Ising model on the ABC-stacked triangular lattice, with J₁, J₂, J₃ and J₆

The infinite ABC-stacked triangular lattice consists of the integer points (x, y, z) with x − y ≡ z mod 3, with metric R² = x² + xy + y² + 4z². Each site has a spin σ = ±1, and H = Σ J σᵢσⱼ, counting each pair once, with couplings labelled by symmetry class.

class | R² | example | pairs per site
1 | 3 | (0,0,0) to (1,1,0) | 3
2 | 5 | (0,0,0) to (1,0,1) | 3
3 | 8 | (0,0,0) to (0,2,1) | 3
6 | 12 | (0,0,0) to (2,2,0) | 3

Bound the ground-state energy per site, E₀, for (J₁, J₂, J₃, J₆) = (4, 1, −1, 1), (3, −1, −1, 1), (5, 1, 1, 1), (8, 4, 1, −1) and (−8, −3, 4, 4).

With spatial averages C = ⟨σᵢσⱼ⟩, the energy per site is E = 3J₁C₁ + 3J₂C₂ + 3J₃C₃ + 3J₆C₆. An inequality that holds in every state of a small cluster can be averaged over all the cluster's symmetry images. That makes it a linear constraint on these moments in any configuration, periodic or not. Below, a, b, c, … are the values on a cluster's sites, in order, and brackets give the classes of their pairs. Each step adds a constraint that the last optimum violates, and minimizes E again. The steps were picked from a wider search, with the final certificate known.

For (4, 1, −1, 1), E = 12C₁ + 3C₂ − 3C₃ + 3C₆. Term by term, E ≥ −21 at the moments (C₁, C₂, C₃, C₆) = (−1, −1, 1, −1).
On the equilateral triangle a (2,−1,0), b (0,0,0), c (1,1,0) [all pairs in class 1], ⟨(a+b+c)²⟩ = 3 + 6C₁ ≥ 1, as the sum is odd, so L₁ = 1 + 3C₁ ≥ 0. It was −2 at the last optimum; now linear programming gives E ≥ −13 at (−1/3, −1, 1, −1).
On the triangle a (0,0,0), b (2,2,0), c (0,2,1) [ac, bc in class 3; ab in 6], (a+b−c)² ≥ 1 gives L₂ = 1 − 2C₃ + C₆ ≥ 0. It was −2; now E ≥ −10 at (−1/3, −1, 0, −1).
On (0,0,0), (1,1,0), (1,0,1) [ab in 1; ac, bc in 2], (a+b+c)² ≥ 1 gives L₃ = 1 + C₁ + 2C₂ ≥ 0. It was −4/3; now E ≥ −8 at (−1/3, −1/3, 0, −1).
On (4,−2,0), (0,0,0), (2,2,0) [all pairs in class 6], (a+b+c)² ≥ 1 gives L₄ = 1 + 3C₆ ≥ 0. It was −2; now E ≥ −7 at (−1/3, −1/3, 1/3, −1/3).
The certificate is E + 7 = (7/2)L₁ + (3/2)L₂ + (3/2)L₃ + (1/2)L₄, in which no term is negative. From above, a search of periodic cells suggests σ = −1 only where y + 2z ≡ 0, 1 mod 4 (4-site cell). Per cell 8 of 12, 8 of 12, 4 of 12 and 8 of 12 pairs are antiparallel, which matches the optimum, so E₀ = −7.
Relative to the ordering energy (a uniformly random configuration’s energy minus this one’s), 7, the gap went 200%, 86%, 43%, 14%, 0, and dropping one constraint reopens it to 100% (L₁), 29% (L₂), 29% (L₃) or 14% (L₄). For general couplings the multipliers are (2J₁ − J₂)/2 on L₁, −3J₃/2 on L₂, 3J₂/2 on L₃ and (J₃ + 2J₆)/2 on L₄. Varying J₂ alone, the proof holds for 0 ≤ J₂ ≤ 8. Below 0 the structure is beaten by σ = −1 only where y ≡ 0, 1, 3, 6 mod 8 (8-site cell), with moments (−1/3, 0, 1/3, −1/3).

For (3, −1, −1, 1), E = 9C₁ − 3C₂ − 3C₃ + 3C₆. With L₁ to L₄, E ≥ −8 at (−1/3, 1, 1/3, −1/3).
On the sites of L₃, (a+b−c)² ≥ 1 gives L₅ = 1 + C₁ − 2C₂ ≥ 0. It was −4/3; now E ≥ −6 at (−1/3, 1/3, 1/3, −1/3).
On a (0,0,0), b (1,1,0), c (−1,2,0), d (1,0,1), e (0,2,1) [ab, ac, bc, de in 1; ad, bd, be, ce in 2; ae, cd in 3], ⟨(a+b+c−d−e)²⟩ = 5 + 8C₁ − 8C₂ − 4C₃ ≥ 1, so L₆ = 1 + 2C₁ − 2C₂ − C₃ ≥ 0. It was −2/3; now E ≥ −5 at (−1/3, 0, 1/3, −1/3).
The certificate is E + 5 = 2L₁ + (3/4)L₂ + (3/4)L₄ + (3/2)L₆. Take σ = −1 only where y ≡ 0, 1, 3, 6 mod 8 (8-site cell). Per cell 16 of 24, 12 of 24, 8 of 24 and 16 of 24 pairs are antiparallel, which matches the optimum, so E₀ = −5.
Relative to the ordering energy, 5, the gap went 60%, 20%, 0, and dropping one constraint reopens it to 40% (L₁), 20% (L₂), 30% (L₄) or 20% (L₆). The simpler choice of σ = −1 only where y ≡ 0, 1 mod 4 (4-site cell) has moments (−1/3, 1/3, −1/3, −1/3), so the certificate's nonzero term is L₂ = 4/3, and it lies (3/4)·(4/3) = 1 above the lower bound.

For (5, 1, 1, 1), E = 15C₁ + 3C₂ + 3C₃ + 3C₆. With L₁ to L₆, E ≥ −10 at (−1/3, −1/3, −1, −1/3).
On the sites of L₂, (a+b+c)² ≥ 1 gives L₇ = 1 + 2C₃ + C₆ ≥ 0. It was −4/3; now E ≥ −8 at (−1/3, −1/3, −1/3, −1/3).
On the sites of L₆, ⟨(a+b+c+d+e)²⟩ = 5 + 8C₁ + 8C₂ + 4C₃ ≥ 1, so L₈ = 1 + 2C₁ + 2C₂ + C₃ ≥ 0. It was −2/3; now E ≥ −7 at (−1/3, 0, −1/3, −1/3).
The certificate is E + 7 = 4L₁ + (3/4)L₄ + (3/4)L₇ + (3/2)L₈. Take σ = −1 only where y + 4z ≡ 0, 1, 3, 6 mod 8 (8-site cell). Per cell 16 of 24, 12 of 24, 16 of 24 and 16 of 24 pairs are antiparallel, which matches the optimum, so E₀ = −7.
Relative to the ordering energy, 7, the gap went 43%, 14%, 0, and dropping one constraint reopens it to 29% (L₁), 21% (L₄), 14% (L₇) or 14% (L₈). For general couplings the multipliers are J₁ − J₂ on L₁, (J₂ − 2J₃ + 4J₆)/4 on L₄, (6J₃ − 3J₂)/4 on L₇ and 3J₂/2 on L₈. Varying J₂ alone, the proof holds for 0 ≤ J₂ ≤ 2. Below 0 the structure is beaten by σ = −1 only where y ≡ 0, 1 mod 4 (4-site cell), with moments (−1/3, 1/3, −1/3, −1/3). Above 2 it is beaten by σ = −1 only where y + 2z ≡ 0, 1 mod 4 (4-site cell), with moments (−1/3, −1/3, 1/3, −1/3).

For (8, 4, 1, −1), E = 24C₁ + 12C₂ + 3C₃ − 3C₆. With L₁ to L₈, E ≥ −14 at (−1/3, −1/3, 1/3, 1).
On a (0,0,0), b (−2,1,0), c (1,1,0), d (−1,2,0), e (0,3,0), f (1,0,1), g (0,2,1) [ab, ac, ad, bd, cd, ce, de, fg in 1; af, cf, cg, dg, eg in 2; ag, df in 3; ae, bc in a further class 4, with R² = 9; bf, bg, ef in a further class 5, with R² = 11; be in 6], ⟨(a−b+2c+d+2e+f+g)²⟩ = 13 + 20C₁ + 16C₂ + 4C₃ − 4C₆ ≥ 1, so L₉ = 3 + 5C₁ + 4C₂ + C₃ − C₆ ≥ 0. It was −2/3; now E ≥ −12 at (−1/3, −1/3, 1/3, 1/3).
The certificate is E + 12 = 3L₁ + 3L₉. Take σ = −1 only where y ≡ 0 mod 2 (2-site cell). Per cell 4 of 6, 4 of 6, 0 of 6 and 0 of 6 pairs are antiparallel, and the moments are (−1/3, −1/3, 1, 1), so E₀ = −12.
Relative to the ordering energy, 12, the gap went 17%, 0, and dropping one constraint reopens it to 13% (L₁) or 17% (L₉). The simpler choice of σ = +1 everywhere has moments (1, 1, 1, 1), so the certificate's nonzero terms are L₁ = 4 and L₉ = 12, and it lies 3·4 + 3·12 = 48 above the lower bound.

For (−8, −3, 4, 4), E = −24C₁ − 9C₂ + 12C₃ + 12C₆. With L₁ to L₉, E ≥ −41 at (1, 1, −1/3, −1/3).
On (0,0,0), (1,1,0), (2,2,0) [ab, bc in 1; ac in 6], (a−b+c)² ≥ 1 gives L₁₀ = 1 − 2C₁ + C₆ ≥ 0. It was −4/3; now E ≥ −33 at (1, 1, −1, 1).
On (0,0,0), (1,1,0), (0,2,1) [ab in 1; bc in 2; ac in 3], (a−b+c)² ≥ 1 gives L₁₁ = 1 − C₁ − C₂ + C₃ ≥ 0. It was −2; now E ≥ −19 at (1/3, 1/3, −1/3, −1/3).
On a (1,−2,0), b (2,−1,0), c (0,0,0), d (3,0,0), e (1,1,0), f (−1,2,0), g (1,0,1) [ab, ac, bc, bd, be, ce, cf, de, ef in 1; bg, cg, eg in 2; ag, dg, fg in 3; ae, bf, cd in 4; ad, af, df in 6], ⟨(2a−b−c+d+e+f+2g)²⟩ = 13 − 10C₁ − 4C₂ + 16C₃ + 10C₆ ≥ 1, so L₁₂ = 6 − 5C₁ − 2C₂ + 8C₃ + 5C₆ ≥ 0. It was −2/3; now E ≥ −56/3 at (1/3, 4/9, −2/9, −1/3).
On (0,0,0), (3,0,0), (0,3,0) [all pairs in class 4], (a+b+c)² ≥ 1 gives 1 + 3C₄ ≥ 0. On a (1,−2,0), b (0,0,0), c (3,0,0), d (−1,2,0), e (1,0,1) [ab, bd in 1; be in 2; ae, ce, de in 3; bc in 4; ac, ad, cd in 6], ⟨(a−b+c+d+e)²⟩ = 5 − 4C₁ − 2C₂ + 6C₃ + 6C₆ − 2C₄ ≥ 1, so 2 − 2C₁ − C₂ + 3C₃ + 3C₆ − C₄ ≥ 0. Adding these two with weights 1 and 3 cancels C₄ and leaves L₁₃ = 7 − 6C₁ − 3C₂ + 9C₃ + 9C₆ ≥ 0. It was −4/3; now E ≥ −18 at (1/3, 2/3, 0, −1/3).
The certificate is E + 18 = (3/16)L₅ + (111/16)L₁₀ + (111/16)L₁₁ + (9/16)L₁₃. Take σ = −1 only where x + 2y − z ≡ 0, 1 mod 4 (4-site cell). Per cell 4 of 12, 2 of 12, 6 of 12 and 8 of 12 pairs are antiparallel, which matches the optimum, so E₀ = −18.
Relative to the ordering energy, 18, the gap went 128%, 83%, 5.6%, 3.7%, 0, and dropping one constraint reopens it to 50% (L₁₀), 50% (L₁₁) or 3.7% (L₁₃). Dropping just L₅ costs nothing. As C₃ = −(5/16)L₅ − (9/16)L₁₀ + (7/16)L₁₁ + (1/16)L₁₃, any configuration within ε of E₀ has −(5/3)ε ≤ C₃ ≤ (1/9)ε.

The searches whose results were kept took 1 s.